A two-electron GaN quantum dot in a magnetic field

Two electrons move in a continuous plane with ħω₀ = 10 meV of parabolic confinement and a perpendicular field of 9 T. GaN is modelled by one band with m* = 0.2, dielectric constant 9.5 and |g*| = 2, taking 1 hartree = 27211.4 meV and μ_B = 0.057884 meV/T as exact. Is the ground state a singlet or a triplet?

Bounds on ε, on energies and on the fields at which levels change order are rounded outwards (lower ones down, upper ones up). Percentages come from the printed bounds.

In meV, ½ħω_c = 0.057884 × 9/0.2 = 2.60478, ħω = √(10² + 2.60478²) = 10.3337, and the effective hartree is 27211.4 × 0.2/9.5² = 60.3023. So the relative motion is p² + r²/4 + λ/r with λ = √(60.3023/10.3337) = 2.41568. If λ/r raises its lowest level of angular momentum m by ε, the energy is 10.3337(2 + m + ε) − 2.60478m, less 2 × 0.057884 × 9 = 1.0419 for the triplets of odd m. Only m ≥ 0 can win.

In the free state, Bazley gives ε ≥ min(λ/⟨r⟩, 2), and first order ε ≤ λ⟨r⟩/(2m + 1). The tangent 1/r ≥ 3/2a − r²/2a³ leaves an oscillator.
m | ⟨r⟩ | Bazley | a | tangent | first order
0 | √(π/2) | 1.927 | 1.9 | 1.9071 + 1(√0.2956 − 1), so 1.450 | 3.028
1 | (3/2)√(π/2) | 1.284 | 2.3 | 1.5754 + 2(√0.6029 − 1), so 1.128 | 1.514
2 | (15/8)√(π/2) | 1.027 | 2.6 | 1.3937 + 3(√0.7251 − 1), so 0.948 | 1.136

Now let f be that state times n powers of r. Rayleigh–Ritz gives upper bounds, and the inner projection λ/r ≥ λ|g⟩⟨g|r|g⟩⁻¹⟨g|, on the functions g = (free Hamiltonian − energy)f, gives lower ones.
m | at λ = 0 | simple bounds | n = 8
0 | 20.667 | [40.580, 51.958] | [41.12455, 41.12456]
1 | 27.354 | [40.622, 43.000] | [41.36705, 41.36706]
2 | 36.125 | [46.737, 47.865] | [47.24747, 47.24748]
The tangent at a = 3 puts m = 3 above 51.413 even with the Zeeman term, and rises by about 6.8 for each further m. So the ground state is the m = 0 singlet, with the m = 1 triplet 0.24249 to 0.24251 meV higher. Of the listed m, the simple bounds would leave m = 0 and 1 open.

The first five m have these energies at other fields, where a higher m may lie lower.
B (T) | ħω | λ | m = 0 | m = 1 | m = 2 | m = 3 | m = 4
0 | √(100 + 0²) = 10.00 | 2.456 | [40.036, 40.037] | [43.762, 43.763] | [50.932, 50.933] | [59.304, 59.305] | [68.225, 68.226]
2.25 | √(100 + 0.6512²) = 10.02 | 2.453 | [40.106, 40.107] | [42.930, 42.931] | [49.726, 49.727] | [57.206, 57.207] | [65.756, 65.757]
4.5 | √(100 + 1.3024²) = 10.084 | 2.445 | [40.312, 40.313] | [42.256, 42.257] | [48.713, 48.714] | [55.338, 55.339] | [63.558, 63.559]
13.5 | √(100 + 3.907²) = 10.74 | 2.370 | [42.429, 42.430] | [41.047, 41.048] | [46.478, 46.479] | [50.047, 50.048] | [57.317, 57.318]
18 | √(100 + 5.2096²) = 11.276 | 2.313 | [44.166, 44.167] | [41.231, 41.232] | [46.326, 46.327] | [48.563, 48.564] | [55.561, 55.562]
27 | √(100 + 7.814²) = 12.69 | 2.180 | [48.667, 48.668] | [42.809, 42.810] | [47.521, 47.522] | [47.405, 47.406] | [54.178, 54.179]

These selected pairs of levels provably change order:
m | n | between (T) | width/upper end | time
0 and 1 | 2 | 8.81 and 9.73 | 9.5% | 0.29 s
0 and 1 | 3 | 9.65848 and 9.65894 | 0.0048% | 0.25 s
0 and 1 | 4 | 9.65881 and 9.65883 | 0.00021% | 0.23 s
1 and 3 | 8 | 49.78593 and 49.78594 | 2.0×10⁻⁵% | 0.26 s